Two strictly correlated electrons in a dome-shaped dot with a dome-shaped core

In the continuous plane, two electrons have a density ρ that is the sum of a part ∝ (1 − r²/4)² for r < 2, holding 0.5, and a part ∝ √(1 − r²/36) for r < 6, holding 1.5. Pairs at distance d repel with w = 1/d − 1/√(d² + 16). V is the least mean repulsion of any plan, a joint distribution of the two positions with density ρ.

Bounds on the repulsion are rounded outwards (lower ones down, upper ones up). Gaps come from the printed numbers.

The distance is at most r₁ + r₂, with equality on opposite sides of the centre. Its mean is therefore at most ∫rρ ≈ 0.5·(32/35) + 1.5·3.534 ≈ 5.758, and as w is falling and convex, V ≥ w(∫rρ) ≥ 0.0310. Convexity also makes it best to match small radii with large ones, since swapping partners brings two distances closer together whenever one pair has both larger radii. With N(r) the mean number within r, the optimal plan has N(r₁) = t and N(r₂) = 2 − t, for t uniform in (0, 1). The two radii meet at r = 2.92.

To bound its energy, cut t into K equal slices. Since w is convex, a pair's mean repulsion in a slice is at least w at its mean distance (Jensen), and at most the chord of w there, drawn across all distances that the positions' ranges allow (w at the least, if they are unbounded). For K = 5, with the chords from unrounded radii:
t | inner radius | outer radius | mean distance | repulsion ≥ | ≤
0 to 0.2 | 0 to 0.715 | 5.16 to 6.00 | 0.46554 + 5.5057 | 0.02833 | 0.03039
0.2 to 0.4 | 0.715 to 1.09 | 4.59 to 5.16 | 0.905 + 4.87 | 0.03081 | 0.03165
0.4 to 0.6 | 1.09 to 1.51 | 4.06 to 4.59 | 1.2886 + 4.3238 | 0.03308 | 0.03403
0.6 to 0.8 | 1.51 to 2.23 | 3.51 to 4.06 | 1.8409 + 3.7858 | 0.03287 | 0.03453
0.8 to 1 | 2.23 to 2.92 | 2.92 to 3.51 | 2.587 + 3.221 | 0.03037 | 0.03190

Averaging over the slices, with the last upper bound standing for V in gap/V:
K | V ≥ | V ≤ | gap/V | time
1 | 0.0310 | 0.0787 | 153% | <0.01 s
2 | 0.0310 | 0.0404 | 30% | <0.01 s
5 | 0.031092 | 0.032500 | 4.5% | 0.01 s
20 | 0.031103 | 0.031194 | 0.29% | 0.03 s
100 | 0.0311042 | 0.0311080 | 0.012% | 0.2 s
500 | 0.031104239 | 0.031104439 | 0.00064% | 0.8 s

The dual certificate is the Kantorovich potential u, with u′(r) = w′(r + f), where f is the partner's radius, and u(∞) = 0. Then u(r₁) + u(r₂) − w(d) is greatest on the plan, where it equals 0.1080, so V = ∫ρu − 0.1080. Uncertified values:
r | N(r) | f | w(r + f) | u(r) | u(f)
0.15 | 0.010 | 5.89 | 0.0275 | 0.1063 | 0.0292
0.34 | 0.049 | 5.684 | 0.0277 | 0.1041 | 0.0316
0.61 | 0.150 | 5.314 | 0.0289 | 0.1009 | 0.0361
0.91 | 0.302 | 4.86 | 0.0309 | 0.0970 | 0.0418
1.2 | 0.458 | 4.44 | 0.0327 | 0.0930 | 0.0478
1.5 | 0.597 | 4.066 | 0.0338 | 0.0886 | 0.0532
2 | 0.743 | 3.67 | 0.0323 | 0.0812 | 0.0591
2.6 | 0.902 | 3.2175 | 0.0303 | 0.0731 | 0.0652
3.1 | 1.059 | 2.73 | 0.0301 | 0.0667 | 0.0714
3.8 | 1.305 | 1.803 | 0.0332 | 0.0572 | 0.0841
4.6 | 1.603 | 1.085 | 0.0320 | 0.0454 | 0.0946
5.3 | 1.846 | 0.620 | 0.0290 | 0.0362 | 0.1008